A moment hierarchy for spins 3/2 on a triangulated polyhedron with 12 vertices

All 12 sites have spin s = 3/2. H = Σ J Sᵢ·Sⱼ over 30 bonds:
J = 1 on the path 1–2–…–12, 1–3, 1–5, 1–6, 2–4, 2–5, 3–6, 4–6, 4–10, 4–11, 5–7, 5–10, 6–11, 7–9, 7–10, 7–11, 8–11, 8–12, 9–12, 10–12
It has 1.7×10⁷ states and 12 site symmetries. Enclose its ground-state energy E₀.

Bounds are rounded outwards (lower ones down, upper ones up). Gaps and percentages come from the printed bounds.

Luttinger–Tisza. As a matrix, J + diag(μ) ⪰ 0 for μ = 2 on {1,2,3,8,9,12} and 3 on {4,5,6,7,10,11}. Then H + ½Σ μSᵢ² is a sum of squares, and E₀ ≥ −½Σ μ s(s+1) = −½(6×2×3.75 + 6×3×3.75) ≥ −56.250. With s² instead, unentangled states have ⟨H⟩ ≥ −33.750.

Or split H into solvable pieces and their symmetry images, and add up the minima. S(A) sums the spins on the sites A:
  0.5 S(1,2,5)² ≥ 0.5×(1/2)×(3/2) = 0.375; likewise S(1,3,6)², S(2,3,4)², S(7,8,9)², S(8,11,12)² and S(9,10,12)²
  0.25 S(4,5,6)² ≥ 0.25×(1/2)×(3/2) = 0.1875; likewise S(7,10,11)²
  0.25 S(4,5,10)² ≥ 0.25×(1/2)×(3/2) = 0.1875; likewise S(4,6,11)², S(4,10,11)², S(5,6,7)², S(5,7,10)² and S(6,7,11)²
Pairs in several pieces get their full J: 2×0.5 = 1 on 4–5, 4–10 (and pairs equivalent by symmetry). Subtract the squares' s(s+1) terms, 15×3.75 = 56.25. So E₀ ≥ 6×0.375 + 2×0.1875 + 6×0.1875 − 56.25 = −52.5. Luttinger–Tisza's optimum would make 0.5 S(1,2,5)² ≈ 0.00, below its minimum.

From above, couple spins of sizes a and b to c (a ⊗ b → c), step by step. In a coupled state Sᵢ acts as gᵢS(A) (projection theorem), with g = 1 at first. Joining A to B adds the energy K times the product S(A)·S(B), where K = Σ J gᵢgⱼ over the bonds between them:
  Align S(1,4,7,12) to 6: g = 1/4.
  Align S(2,6,8,10) to 6: g = 1/4.
  Align S(3,5,9,11) to 6: g = 1/4.
  S(1,4,7,12) with S(3,5,9,11), 6 ⊗ 6 → 6: product (42 − 42 − 42)/2 = −21, K = 10×1×(1/4)×(1/4) = 0.625, energy −13.125; g scales by 1/2 and 1/2.
  S(1,3,4,5,7,9,11,12) with S(2,6,8,10), 6 ⊗ 6 → 0: product (0 − 42 − 42)/2 = −42, K = 20×1×(1/8)×(1/4) = 0.625, energy −26.25.
So E₀ ≤ −13.125 − 26.25 = −39.375, with S = 0.

Matrix-product states of spin 0 keeping 10, 30, 100 and 300 multiplets (3 s) certify E₀ ≤ −40.976, −41.354, −41.369 and −41.369. From below, minimize ⟨H⟩ over moments that obey ⟨O†O⟩ ≥ 0 for O in a growing span of operators, and two commutator conditions that any ground state meets. Quadratics are Sᵢ·Sⱼ, Sᵢ×Sⱼ and the symmetric traceless tensors SᵢᵃSⱼᵇ (also with i = j). Gaps are relative to the best trial energy, −41.369:
  the identity and the 12 spins, which is Luttinger–Tisza with the best μ (10 moments, <0.1 s): E₀ ≥ −56.250, gap 36%
  + quadratics on the 30 bonds (137 moments, <0.1 s): E₀ ≥ −42.935, gap 3.8%
  + quadratics on 57 pairs within distance 2 (227 moments, 0.2 s): E₀ ≥ −41.949, gap 1.4%
  + quadratics on all 66 pairs (232 moments, 0.3 s): E₀ ≥ −41.937, gap 1.4%
  + ⟨[H, Sᵢ·Sⱼ×Sₖ]⟩ = 0 (232 moments, 0.2 s): E₀ ≥ −41.929, gap 1.4%
  + ⟨[O†, [H, O]]⟩ ≥ 0 (232 moments, 0.8 s): E₀ ≥ −41.827, gap 1.1%
  + Sᵢ(Sⱼ·Sₖ) and Sᵢ·Sⱼ×Sₖ on connected sites (2386 moments, 13 s): E₀ ≥ −41.426, gap 0.14%
So −3.4522 ≤ E₀/12 ≤ −3.4474. Entanglement gains at least −33.75 + 41.369 = 7.619, and the enclosure's width, 0.057, is 0.75% of that.

The quadratics gain 14.313 in reaching −41.937. That bound falls to −43.575 (11% of the gain lost) without Sᵢ·Sⱼ, falls to −51.273 (65% of the gain lost) without Sᵢ×Sⱼ and barely changes without the tensors.

Uncertified mean ⟨Sᵢ·Sⱼ⟩ in the last relaxation (trial state in brackets), for 60 of the 66 pairs:
  distance 1: −1.51 (−1.51) on 6 pairs like 1–2, −1.40 (−1.39) on 12 pairs like 1–5, −1.31 (−1.31) on 6 pairs like 4–5, −1.29 (−1.29) on 6 pairs like 4–10
  distance 2: 2.18 (2.18) on 6 pairs like 1–4, 1.92 (1.92) on 6 pairs like 1–7, −0.95 (−0.97) on 12 pairs like 1–10
  distance 3: −0.92 (−0.93) on 6 pairs like 1–8
The pieces' gap of 27% arises as the trial state's unrounded correlations give 0.5 S(1,2,5)² ≈ 1.33 against 0.375, 0.25 S(4,5,6)² ≈ 0.84 against 0.1875 and 0.25 S(4,5,10)² ≈ 0.87 against 0.1875.

With ⟨H⟩ at most the trial energy, quadratics and commutators certify that in any ground state ⟨Sᵢ·Sⱼ⟩, averaged over the 6 pairs like 4–10, is in [−1.48, −1.15], out of [−3.75, 2.25]. Likewise S(S+1) ≤ 1.8, so the total spin is 0.